Eleven strictly correlated electrons in a dome-shaped dot with a Gaussian core

In the continuous plane, eleven electrons have a density ρ that is the sum of a part ∝ exp(−r²), holding 0.5, and a part ∝ (1 − r²/16)^(3/2) for r < 4, holding 10.5. Pairs at distance d repel with w = 1/d. V is the least mean repulsion of any plan, a joint distribution of the 11 positions with density ρ.

Bounds on V are rounded outwards (lower ones down, upper ones up), and percentages come from the printed numbers unless stated otherwise.

A first bound uses only ∫r²ρ = 0.5·1 + 10.5·(32/7) = 48.5. As Σ_{i<j} d² = 11Σ|r_i|² − |Σr_i|², the mean d² of the 55 pairs is at most (1/5)·48.5 = 9.7, and since w is falling and convex in d², V is at least 55 times w at that d²: V ≥ 17.6.

Upper bounds. The mean number N(r) within r is 1, 2, … at r = 0.708, 1.04, 1.31, 1.56, 1.80, 2.03, 2.26, 2.51, 2.79, 3.12. Cut ρ into 2200 thin annuli of equal weight, deal them into 200 equally likely configurations, optimize each one's angles and rotate it at random. Placing electrons at N(r) = t, 1 + t, 2 + t, … for 0 < t < 1 gives V ≤ 22.5833, the zigzag t, 2 − t, 2 + t, 4 − t, 4 + t, … gives 22.5248, and annealing the deal gives 22.5029 (8 s).

Lower bounds. Suppose w ≥ g = u(r) + u(r′) + Σ_{l≤L} K_l(r, r′) cos lθ at all radii and mutual angles θ, where each kernel K_l is positive semidefinite. Summed over all pairs and self-pairs, its term is a sum of squared multipole moments, which average at least those of ρ (zero for l > 0). So V ≥ 10∫ρu + ½∬ρρK₀ − ½Σ∫ρK_l(r, r). A semidefinite program finds g in 20 radial splines, and interval arithmetic checks it everywhere, lowering it slightly where needed. Gaps to the best plan are relative to its repulsion:
L | unknowns | V ≥ | gap | time | g at r = r′ = 1.9
0 | 210 | 16.0789 | 29% | 5 s | 0.263
1 | 420 | 20.3140 | 9.7% | 7 s | 0.370 + 0.150 cos θ
2 | 630 | 21.7505 | 3.3% | 6 s | 0.432 + 0.242 cos θ + 0.073 cos 2θ
3 | 840 | 22.2794 | 0.99% | 6 s | 0.472 + 0.302 cos θ + 0.118 cos 2θ + 0.038 cos 3θ
4 | 1050 | 22.4459 | 0.25% | 7 s | 0.496 + 0.339 cos θ + 0.148 cos 2θ + 0.059 cos 3θ + 0.017 cos 4θ
6 | 1470 | 22.4846 | 0.081% | 12 s | 0.510 + 0.361 cos θ + 0.166 cos 2θ + 0.073 cos 3θ + 0.027 cos 4θ + 0.007 cos 5θ
8 | 1890 | 22.4850 | 0.080% | 15 s | 0.510 + 0.361 cos θ + 0.166 cos 2θ + 0.073 cos 3θ + 0.027 cos 4θ + 0.007 cos 5θ
Terms of g under 0.0005 in size are left out.

So 22.4850 ≤ V ≤ 22.5029. What follows is uncertified. In the best plan, multipole fluctuations account for 4% of the unrounded gap (l = 0), 17% (l = 1), 5% (l = 2), 6% (l = 3), 4% (l = 4), 2% (l = 5) and 3% (l = 6). The rest is any other l, w − g on the plan's pairs, and discretization.

The bound's derivative approximates the Kantorovich potential v = δV/δρ; a trap −v would balance the repulsion. The last three columns are averages over the best plan, for an electron at r and for the count within r:
r | N(r) | ρ | v − v(3.6) | r² × outward force | distance to nearest neighbour | count's variance
0.31 | 0.20 | 0.66 | 3.27 | 0.04 | 1.3 | 0.16
0.54 | 0.60 | 0.63 | 3.16 | 0.17 | 1.3 | 0.24
0.94 | 1.68 | 0.55 | 2.87 | 0.81 | 1.3 | 0.22
1.3 | 2.96 | 0.47 | 2.50 | 1.87 | 1.4 | 0.25
1.5 | 3.76 | 0.43 | 2.28 | 2.61 | 1.4 | 0.51
1.8 | 5.02 | 0.38 | 1.91 | 4.09 | 1.5 | 0.74
2 | 5.88 | 0.34 | 1.65 | 5.09 | 1.5 | 0.12
2.3 | 7.15 | 0.29 | 1.28 | 6.46 | 1.7 | 0.73
2.6 | 8.34 | 0.23 | 0.926 | 7.47 | 1.7 | 0.82
2.9 | 9.37 | 0.17 | 0.608 | 8.40 | 1.9 | 0.31
3.3 | 10.39 | 0.094 | 0.240 | 9.26 | 2.0 | 0.24
3.6 | 10.83 | 0.043 | 0 | 9.78 | 2.3 | 0.14

How closely the rounded series for g follow w at r = r′ = 1.9 (rounded and not yet lowered, they can slightly exceed it):
θ | w | L = 1 | L = 2 | L = 4 | L = 8
15° | 2.016 | 0.515 | 0.729 | 1.002 | 1.069
30° | 1.017 | 0.500 | 0.678 | 0.855 | 0.886
45° | 0.688 | 0.476 | 0.603 | 0.677 | 0.682
60° | 0.526 | 0.445 | 0.517 | 0.524 | 0.525
75° | 0.432 | 0.409 | 0.431 | 0.422 | 0.428
90° | 0.372 | 0.370 | 0.359 | 0.365 | 0.371
105° | 0.332 | 0.331 | 0.306 | 0.330 | 0.331
120° | 0.304 | 0.295 | 0.275 | 0.303 | 0.303
150° | 0.272 | 0.240 | 0.259 | 0.268 | 0.273
180° | 0.263 | 0.220 | 0.263 | 0.263 | 0.262

Each program's dual is a relaxed pair distribution. In any plan 11 + 2⟨Σ_{i<j} cos lθ⟩ is a mean square, but these distributions need to keep it nonnegative only for l ≤ L:
l | L = 1 | L = 2 | L = 4 | L = 8 | plan
1 | 0.4 | 0.1 | 0.2 | 0.2 | 0.2
2 | −94 | 1.7 | 0.3 | 0.3 | 0.3
3 | 40 | −83 | 4 | 2.3 | 1.5
4 | 102 | 48 | 5 | 7 | 8
5 | −32 | 18 | −37 | 1.6 | 2.0
6 | −62 | 80 | 64 | 2.9 | 2.2

Some of the plan's configurations, as radii and angles from the outermost, with their repulsion before rounding:
3.0 at 0°, 2.9 at 78°, 2.7 at 155°, 2.7 at 285°, 2.5 at 220°, 1.6 at 39°, 1.5 at 111°, 1.5 at 329°, 1.2 at 181°, 1.2 at 258°, 0.22 at 45°: repulsion 22.4
3.6 at 0°, 2.8 at 132°, 2.8 at 230°, 2.1 at 281°, 2.0 at 81°, 1.9 at 181°, 1.7 at 32°, 1.7 at 330°, 0.99 at 129°, 0.97 at 234°, 0.38 at 4°: repulsion 22.6
3.7 at 0°, 2.9 at 175°, 2.6 at 283°, 2.2 at 80°, 2.1 at 230°, 1.8 at 127°, 1.7 at 31°, 1.6 at 333°, 1.0 at 182°, 0.89 at 274°, 0.49 at 69°: repulsion 22.5
3.5 at 0°, 3.0 at 174°, 2.4 at 65°, 2.4 at 269°, 2.2 at 119°, 1.9 at 222°, 1.8 at 317°, 1.4 at 14°, 1.1 at 169°, 0.82 at 81°, 0.59 at 277°: repulsion 22.6
3.4 at 0°, 3.0 at 158°, 2.5 at 257°, 2.2 at 54°, 2.1 at 107°, 2.0 at 306°, 2.0 at 210°, 1.4 at 357°, 1.1 at 160°, 0.75 at 263°, 0.67 at 69°: repulsion 22.6